Delsarte–Yudin bounds for 44 axes on ℝP³ with the soft-core repulsion 1/(1 + (r/0.6)⁶)

N = 44 undirected axes in ℝ⁴ act as classical particles. Two at an angle θ have the distance r = sin θ. (As unit quaternions they are orientations of a rigid body, and θ is half the rotation angle.) The energy E sums 1/(1 + (r/0.6)⁶) over all 946 pairs, and E₀ is its minimum. Particles may coincide.

Bounds are rounded outwards (lower ones down, upper ones up). Gaps and the slack on the trial come from the printed bounds, and shares of the slack are rounded so that they add up.

Write 1/(1 + (r/0.6)⁶) as f(t), with t = cos²θ. The zonal polynomials of ℝP³ are P₁ = (4t − 1)/3, P₂ = (16t² − 12t + 1)/5, P₃ = (64t³ − 80t² + 24t − 1)/7, P₄ = (256t⁴ − 448t³ + 240t² − 40t + 1)/9, P₅ = (1024t⁵ − 2304t⁴ + 1792t³ − 560t² + 60t − 1)/11, … By the addition theorem, each structure factor S_k = 1 + (1/22) Σ_pairs P_k(t) is a sum of squares. For h = Σ c_k P_k,
E = 968 c₀ − 22 h(1) + Σ_pairs (f − h) + 22 Σ_(k≥1) c_k S_k,
so E₀ ≥ 968 c₀ − 22 h(1) if h ≤ f and c₁, c₂, … ≥ 0. Numerically f = 0.179 + 0.632 P₁ + 0.435 P₂ − 0.0106 P₃ − 0.189 P₄ − 0.109 P₅ + 0.00586 P₆ + … The negative P₃ term rules out h = f.

Linear programs find h, and interval arithmetic proves h ≤ f. The dual optimum (uncertified) gives a particle w partners at each contact point t, and its first negative S_k shows the least degree worth trying next.
degree | t (w) with w ≥ 0.01 | f(t) | lower bound | next S_k ≤ −0.002 (k ≤ 20) | seconds
1 | 0.233 (43) | 0.094 | 88.5 | S₂ = −7.0 | 0.04
2 | 0 (19.6), 0.411 (22.7), 1 (0.66) | 0.045, 0.186, 1 | 126.71 | S₃ = −1.8 | 0.04
3 | 0 (18.3), 0.375 (23.5), 1 (1.2) | 0.045, 0.16, 1 | 127.20 | S₅ = −1.0 | 0.04
5 | 0.008 (19.3), 0.386 (22.5), 1 (1.1) | 0.046, 0.168, 1 | 127.68 | – | 0.05

The best of 300 descents puts the particles on 21 sites, to within r = 0.02: 3 sites holding 3, 17 sites holding 2 and 1 site holding 1. Between sites t runs from 2×10⁻⁷ to 0.472. Its S_k start 0.0083, 0.048, 0.54, 5.6, 0.95, 1.2. Its verified energy gives 127.68 ≤ E₀ ≤ 129.90. Random positions average 169.28, so the correlation energy (the amount that the upper bound saves) is 39.38. Relative to the correlation energy, the gap is 105% at degree 1, 8.1% at 2, 6.9% at 3 and 5.6% at 5.

A short certificate is exactly
h = 0.1544 + 0.496 P₁ + 0.303 P₂ + 0.021 P₃ + 0.024 P₅,
with h ≤ f proved on 13 subintervals. It has h(1) = 0.9984 against f(1) = 1, so E₀ ≥ 127.49. Its slack on the trial is 2.41. From unrounded values, the S_k supply 48.2% of that, including S₁ (3.8%), S₂ (13.4%), S₃ (10.3%) and S₅ (20.7%). The table shares out the rest, assigning the trial's pairs to the nearest local minimum of f − h.
t | P₁, P₂, P₃, P₅ | f | h | pairs | share of slack
0.007 | −0.324, 0.183, −0.119, −0.055 | 0.0455 | 0.0454 | 445 | 10.9%
0.386 | 0.181, −0.25, 0.004, −0.054 | 0.1677 | 0.1675 | 475 | 39.2%
1 | 1, 1, 1, 1 | 1.0000 | 0.9984 | 26 | 1.7%

The same h gives E₀ ≥ 0.0772N² − 0.4992N for every N.
N | lower | trial's sites × occupancy | upper
42 | 115.21 | 2×3 + 17×2 + 2×1 | 117.37
43 | 121.27 | 4×3 + 15×2 + 1×1 | 123.60
44 | 127.49 | 3×3 + 17×2 + 1×1 | 129.90
45 | 133.86 | 5×3 + 15×2 | 136.42
46 | 140.39 | 5×3 + 15×2 + 1×1 | 142.79

Must particles come close? If all pairs have r ≥ r₀, h ≤ f is only needed there, and degree 20 gives E ≥ 127.84 for r₀ = 0.05, E ≥ 128.34 for r₀ = 0.1 and E ≥ 130.72 for r₀ = 0.2. The last exceeds the upper bound, so every ground state has a pair with r < 0.2.